A lower bound worked in full for triplet CF⁻, (4e, 4o)

The bond length is set to 1.43 Å. H is the Coulomb Hamiltonian of 4 electrons in the 4 natural orbitals of a ³A₂ CASSCF/def2-SVP solution, with 6 inner orbitals (4 a₁, 1 b₁, 1 b₂) kept full.

Orbitals (C2v labels; main atomic weights):
1 (a₁): σ; F 2p 70%, C 2p 24%
2 (b₁), 3 (b₂): C 2pπ
4 (a₁): σ*; C 2p 54%, F 2p 17%, non-valence 14%

With E_pq = Σ_σ a†_pσ a_qσ, and leaving out the constant energy of the nuclei and inner orbitals, H = Σ h_pq E_pq + ½ Σ (pq|rs)(E_pq E_rs − δ_qr E_ps). The integrals below, rounded to whole millihartrees (mEh), define this finite model, whose lower bounds say nothing about the continuum. Those not related to them by permutation symmetry are zero.
h₁₁ = −2150, h₂₂ = −1311, h₃₃ = −1311, h₄₄ = −1181, h₁₄ = 80
(11|11) = 822, (22|22) = 528, (33|33) = 528, (44|44) = 779, (11|22) = 413, (11|33) = 413, (11|44) = 757, (22|33) = 475, (22|44) = 482, (33|44) = 482
(12|12) = 8, (13|13) = 8, (14|14) = 221, (23|23) = 26, (24|24) = 23, (34|34) = 23
(11|14) = −186, (12|24) = 11, (13|34) = 11, (14|22) = 64, (14|33) = 64, (14|44) = −107

Enclose its lowest triplet energy E by a trial state and a certificate short enough to check.

Energy bounds are rounded outwards (lower ones down, upper ones up), and floors on eigenvalues and the certificate's constant are rounded down. Gaps come from the printed energies.

The determinant Φ with occupations |2110⟩ and parallel open spins has E₀ = 2h₁₁ + h₂₂ + h₃₃ + (11|11) + 2(11|22) + 2(11|33) + (22|33) − (12|12) − (13|13) − (23|23) = −4015. These orthogonal functions have its spin:
E₄₁²Φ/2, with coupling to Φ (14|14) = 221, lies −2h₁₁ + 2h₄₄ − (11|11) + (44|44) − 2(11|22) − 2(11|33) + 2(22|44) + 2(33|44) + (12|12) + (13|13) − (24|24) − (34|34) = 2141 above it
On Φ and these, H − E₀ has the lower triangle [0; 221, 2141]. The coefficients 1, −0.1 give E ≤ −4015 − 22.79/1.01 ≤ −4037.56. Full CI, which is numerically exact, gives E ≤ −4038.253, so the correlation energy E₀ − E is 23.253 mEh.

On 4 electrons, H is a sum over pairs of K = (h + h′)/3 + v, where h and h′ act on the pair's two electrons and v is their repulsion. A triplet has on average 2 singlet and 4 triplet pairs. Each costs at least K's lowest eigenvalue for its spin (the D condition). The normalized pair 11 has 2×(−2150)/3 + 822 = −611.3, and 12 has (−2150 − 1311)/3 + 413 ± 8. Here are K's blocks, as rounded lower triangles, each with a floor on its eigenvalues that was proved by exact elimination.
Singlet 11, 14, 22, 33, 44: [−611.3; −225.3, −132.3; 8.0, 15.6, −346.0; 8.0, 15.6, 26.0, −346.0; 221.0, −113.6, 23.0, 23.0, −8.3] ≥ −740.2
Singlet 12, 24: [−732.7; 101.7, −325.7] ≥ −756.7
Singlet 13, 34: [−732.7; 101.7, −325.7] ≥ −756.7
Singlet 23: −373.0
Triplet 12, 24: [−748.7; −79.7, −371.7] ≥ −764.9
Triplet 13, 34: [−748.7; −79.7, −371.7] ≥ −764.9
Triplet 14: at least −574.4
Triplet 23: −425.0
So E ≥ −2×756.7 − 4×764.9 = −4573.0, a gap of 2300% of the correlation energy.

Holes give the Q condition. The full shell has the Fock elements F₁₁ = −2150 + 822 + 2×413 − 8 + 2×413 − 8 + 2×757 − 221 = 1601, F₂₂ = −1311 + 528 + 2×413 − 8 + 2×475 − 26 + 2×482 − 23 = 1900, F₃₃ = −1311 + 528 + 2×413 − 8 + 2×475 − 26 + 2×482 − 23 = 1900, F₄₄ = −1181 + 779 + 2×757 − 221 + 2×482 − 23 + 2×482 − 23 = 2773 and F₁₄ = 21, and the energy tr(h + F) = 2221. Its 4 holes have −F for h and the same repulsion, and form 2 singlet and 4 triplet pairs.
Singlet 11, 14, 22, 33, 44: [−245.3; −272.9, −480.0; 8.0, 15.6, −738.7; 8.0, 15.6, 26.0, −738.7; 221.0, −161.2, 23.0, 23.0, −1069.7] ≥ −1142.1
Singlet 12, 24: [−746.0; 68.0, −1052.7] ≥ −1067.2
Singlet 13, 34: [−746.0; 68.0, −1052.7] ≥ −1067.2
Singlet 23: at least −765.7
Triplet 12, 24: [−762.0; −46.0, −1098.7] ≥ −1104.9
Triplet 13, 34: [−762.0; −46.0, −1098.7] ≥ −1104.9
Triplet 14: −922.0
Triplet 23: at least −817.7
So E ≥ 2221 − 2×1142.1 − 4×1104.9 = −4482.8, a gap of 1912%.

Subtracting squares first does better. Let γ_pq = ⟨E_pq⟩ and Γ_pq,rs = Σ_στ ⟨a†_pσ a†_qτ a_sτ a_rσ⟩ = Γ_qp,sr = Γ_rs,pq in a real state, so that ⟨H⟩ = Σ h_pq γ_pq + ½ Σ (pr|qs) Γ_pq,rs. ‖B‖² is ⟨B†B⟩ summed over any spin components, P†_pq = a†_p↑a†_q↓ + a†_q↑a†_p↓ (one term if p = q), and σ_pq = a†_p σ a_q with Pauli's matrices.
s₁ = ‖P†₁₄ − 0.79P†₁₁ − 0.08P†₄₄‖² = 2.6305 − 1.6241γ₁₁ − 1.0064γ₄₄ + 1.74γ₁₄ + 0.31205Γ₁₁,₁₁ + Γ₁₄,₁₄ + Γ₁₄,₄₁ + 0.0032Γ₄₄,₄₄ − 1.58Γ₁₁,₁₄ + 0.0632Γ₁₁,₄₄ − 0.16Γ₁₄,₄₄
s₂ = ‖P†₁₁ + 0.8P†₁₄ + 0.1P†₄₄‖² = 2.29 − 1.64γ₁₁ − 0.65γ₄₄ − 1.76γ₁₄ + 0.5Γ₁₁,₁₁ + 0.64Γ₁₄,₁₄ + 0.64Γ₁₄,₄₁ + 0.005Γ₄₄,₄₄ + 1.6Γ₁₁,₁₄ + 0.1Γ₁₁,₄₄ + 0.16Γ₁₄,₄₄
s₃ = ‖σ₁₄ − 0.1σ₄₁ − 0.02σ₂₂ − 0.02σ₃₃‖² = 0.03γ₁₁ + 0.0012γ₂₂ + 0.0012γ₃₃ + 3γ₄₄ − 2.02Γ₁₄,₁₄ − 1.01Γ₁₄,₄₁ − 0.0012Γ₂₂,₂₂ − 0.0008Γ₂₃,₂₃ − 0.0016Γ₂₃,₃₂ − 0.0012Γ₃₃,₃₃ + 0.6Γ₁₁,₄₄ + 0.072Γ₁₂,₂₄ + 0.036Γ₁₂,₄₂ + 0.072Γ₁₃,₃₄ + 0.036Γ₁₃,₄₃
s₄ = ‖P†₃₃ + 0.47P†₁₁‖² = 1.2209 − 0.2209γ₁₁ − γ₃₃ + 0.11045Γ₁₁,₁₁ + 0.5Γ₃₃,₃₃ + 0.47Γ₁₁,₃₃
s₅ = ‖P†₂₂ + 0.47P†₁₁‖² = 1.2209 − 0.2209γ₁₁ − γ₂₂ + 0.11045Γ₁₁,₁₁ + 0.5Γ₂₂,₂₂ + 0.47Γ₁₁,₂₂

In ⟨H⟩ − 446.3s₁ − 155.2s₂ − 235s₃ − 8.5s₄ − 8.5s₅, these coefficients change:
constant: −2.6305×446.3 − 2.29×155.2 − 1.2209×8.5 − 1.2209×8.5 ≥ −1550.16
γ₁₁: −2150 + 1.6241×446.3 + 1.64×155.2 − 0.03×235 + 0.2209×8.5 + 0.2209×8.5 ≈ −1173.93
γ₂₂: −1311 − 0.0012×235 + 8.5 ≈ −1302.78
γ₃₃: −1311 − 0.0012×235 + 8.5 ≈ −1302.78
γ₄₄: −1181 + 1.0064×446.3 + 0.65×155.2 − 3×235 ≈ −1335.96
γ₁₄: 160 − 1.74×446.3 + 1.76×155.2 = −343.41
Γ₁₁,₁₁: 411 − 0.31205×446.3 − 0.5×155.2 − 0.11045×8.5 − 0.11045×8.5 ≈ 192.25
Γ₁₄,₁₄: 757 − 446.3 − 0.64×155.2 + 2.02×235 ≈ 686.07
Γ₁₄,₄₁: 221 − 446.3 − 0.64×155.2 + 1.01×235 ≈ −87.28
Γ₂₂,₂₂: 264 + 0.0012×235 − 0.5×8.5 ≈ 260.03
Γ₂₃,₂₃: 475 + 0.0008×235 ≈ 475.19
Γ₂₃,₃₂: 26 + 0.0016×235 ≈ 26.38
Γ₃₃,₃₃: 264 + 0.0012×235 − 0.5×8.5 ≈ 260.03
Γ₄₄,₄₄: 389.5 − 0.0032×446.3 − 0.005×155.2 ≈ 387.3
Γ₁₁,₁₄: −372 + 1.58×446.3 − 1.6×155.2 ≈ 84.83
Γ₁₁,₂₂: 8 − 0.47×8.5 ≈ 4.01
Γ₁₁,₃₃: 8 − 0.47×8.5 ≈ 4.01
Γ₁₁,₄₄: 221 − 0.0632×446.3 − 0.1×155.2 − 0.6×235 ≈ 36.27
Γ₁₂,₂₄: 22 − 0.072×235 = 5.08
Γ₁₂,₄₂: 128 − 0.036×235 = 119.54
Γ₁₃,₃₄: 22 − 0.072×235 = 5.08
Γ₁₃,₄₃: 128 − 0.036×235 = 119.54
Γ₁₄,₄₄: −214 + 0.16×446.3 − 0.16×155.2 ≈ −167.42
Sharing each, unrounded, among its equal moments gives new integrals, and a new K.
Singlet 11, 14, 22, 33, 44: [−398.11; −20.96, −237.84; 4.01, 15.56, −348.46; 4.01, 15.56, 26.00, −348.46; 36.27, −199.33, 23.00, 23.00, −116.05] ≥ −404.95
Singlet 12, 24: [−404.57; 5.08, −374.58] ≥ −405.41
Singlet 13, 34: [−404.57; 5.08, −374.58] ≥ −405.41
Singlet 23: at least −366.96
Triplet 12, 24: [−420.57; 0.01, −420.58] ≥ −420.59
Triplet 13, 34: [−420.57; 0.01, −420.58] ≥ −420.59
Triplet 14: at least −63.29
Triplet 23: at least −419.71
So E ≥ −1550.16 − 2×405.41 − 4×420.59 = −4043.34, a gap of 22%, and with the short trial state −4043.34 ≤ E ≤ −4037.56.

What each square buys, with the weights optimized afresh each time:
square | E ≥ with those up to it | E ≥ with all but it
s₁ | −4276 | −4562
s₂ | −4230.0 | −4243
s₃ | −4047.1 | −4221.6
s₄ | −4047.1 | −4047.1
s₅ | −4042.3 | −4047.1

A semidefinite program over all squares of aa, a†a† and a†a (DQG) certifies −4038.657 (a gap of 1.7%, in 0.02 s). Adding T1 and T2′, the sums of two squares of cubic operators whose three-electron terms cancel, gives −4038.254 (exact but for rounding).